Freezing one spin at a time: a lower bound for an acyclic C₁₂H₁₄ dication in the Hubbard model

The neutral parent is C₁₂H₁₄, with the SMILES C=CC=CC=CC=CC(=C)C=C. Its 12 carbons, numbered in that order, have one π orbital each, and the 11 bonds are 1–2–…–10, 11–12 and 9–11. The Hamiltonian is H = −t Σ hᵢⱼ + U Σ nᵢ↑nᵢ↓, where hᵢⱼ = Σσ (c†ᵢσ cⱼσ + h.c.) hops along a bond. Here t = 1 and U = 4, so energies are in units of t.

We bound E₀, the lowest energy of this finite lattice model with 10 π electrons, from below using only 12×12 matrices.

Bounds are rounded outwards (lower ones down, upper ones up), unless marked “about”. Gaps and percentages come from the printed numbers.

The Hückel levels are ±2.013, ±1.814, ±1.458, ±1, ±0.670 and ±0.280, so 10 free electrons close a shell below a gap of 0.390. Minimizing the one-body part and the interaction separately gives about −13.91. From above, the best determinant found, which breaks spin symmetry with |n↑ − n↓| up to 0.84, gives −6.778 and a Lanczos vector of spin 0 over 627,264 determinants gives E₀ ≤ −8.483, a correlation energy of 1.705.

Every multiplet has a state with five electrons of each spin. Write H = H↑ + H↓, where H↑ has the up spins' one-body terms and half of the interaction. The down electrons don't move in H↑ (a Falicov–Kimball model), so its minimum is found by freezing them on five atoms, raising those by 2, and filling the lowest five levels. H↓ has the same minimum. There are 792 patterns, and all were bounded in interval arithmetic in 0.05 s. These are the lowest eight and the highest two. A bond is cut if just one of its ends holds a frozen electron.

frozen on | equivalent patterns | bonds cut | moving electrons there | energy ≥
{1, 3, 5, 10, 12} | 1 | 7 | 0.59 | −4.7633
{1, 3, 7, 10, 12} | 1 | 7 | 0.57 | −4.7592
{1, 5, 7, 10, 12} | 1 | 7 | 0.57 | −4.7481
{1, 3, 6, 8, 10} | 1 | 8 | 0.66 | −4.7345
{1, 3, 4, 8, 10} | 1 | 6 | 0.61 | −4.7301
{1, 3, 5, 8, 10} | 1 | 8 | 0.66 | −4.7267
{1, 3, 4, 6, 10} | 1 | 6 | 0.61 | −4.7264
{1, 5, 7, 8, 10} | 1 | 6 | 0.60 | −4.7196
{5, 6, 7, 8, 9} | 1 | 3 | 0.91 | −3.8808
{2, 4, 7, 9, 11} | 1 | 9 | 0.88 | −3.8802

With {1, 3, 5, 10, 12} frozen, the filled levels are −1.857, −1.283, −0.972, −0.485 and −0.166, and the next is 0.539. Before rounding, the filled levels add up to the table's first energy, so E₀ ≥ 2×(−4.7633) = −9.5266. That closes 81% of the distance from −13.91 to the upper bound and leaves 61% of the correlation energy.

Nothing yet makes the frozen and the moving electrons share one density, as the two spins do at Sᶻ = 0 in any multiplet. Adding Σ wᵢ(nᵢ↑ − nᵢ↓) to H↑ and subtracting it from H↓ leaves H unchanged, and keeps the halves mirror images. A moving electron now pays wᵢ and a frozen one −wᵢ. The table gives densities per spin and atom for the pattern above, each rounded on its own, and tuned values of w, with w₁ = 0.

atom | frozen | moving | trial state | w
1 | 1 | 0.11 | 0.42 | 0
2 | 0 | 0.80 | 0.43 | 0.11
3 | 1 | 0.17 | 0.38 | 0.07
4 | 0 | 0.79 | 0.41 | 0.08
5 | 1 | 0.17 | 0.40 | 0.08
6 | 0 | 0.62 | 0.41 | 0.08
7 | 0 | 0.47 | 0.41 | 0.1
8 | 0 | 0.58 | 0.38 | 0.06
9 | 0 | 0.49 | 0.41 | 0.15
10 | 1 | 0.04 | 0.41 | −0.04
11 | 0 | 0.65 | 0.47 | 0.11
12 | 1 | 0.09 | 0.47 | 0.02

lowest patterns now | bonds cut | filled levels' sum ≥ | Σw over the pattern | energy ≥
{3, 5, 6, 8, 11} | 8 | −4.1180 | 0.4 | −4.5180
{1, 3, 4, 6, 7} | 5 | −4.1854 | 0.33 | −4.5154
{1, 3, 4, 6, 9} | 8 | −4.1347 | 0.38 | −4.5147
{3, 5, 6, 8, 9} | 7 | −4.0745 | 0.44 | −4.5145
{5, 7, 8, 10, 11} | 7 | −4.2044 | 0.31 | −4.5144
{1, 2, 4, 6, 7} | 5 | −4.1407 | 0.37 | −4.5107

So E₀ ≥ 2×(−4.5180) = −9.0360, and the gap shrinks by 47%, to 32% of the correlation energy. For other U and electron numbers N the same steps give:

U | N | a lowest pattern at w = 0 | bonds cut | E₀ ≥ | with tuned w | E₀ ≤ (determinant)
−4 | 10 | {2, 4, 7, 9, 12} | 10 | −27.074 | −26.855 | −24.779
0.5 | 10 | {1, 3, 5, 8, 10} | 8 | −13.091 | −12.927 | −12.848
2 | 10 | {1, 3, 6, 8, 10} | 8 | −11.153 | −10.774 | −9.722
8 | 10 | {1, 8, 10, 11, 12} | 5 | −8.096 | −7.511 | −4.692
16 | 10 | {1, 8, 10, 11, 12} | 5 | −7.188 | −6.780 | −3.993
4 | 8 | {1, 10, 11, 12} | 3 | −10.681 | −10.001 | −7.829
4 | 12 | {2, 4, 6, 8, 10, 11} | 11 | −7.490 | −7.490 | −5.157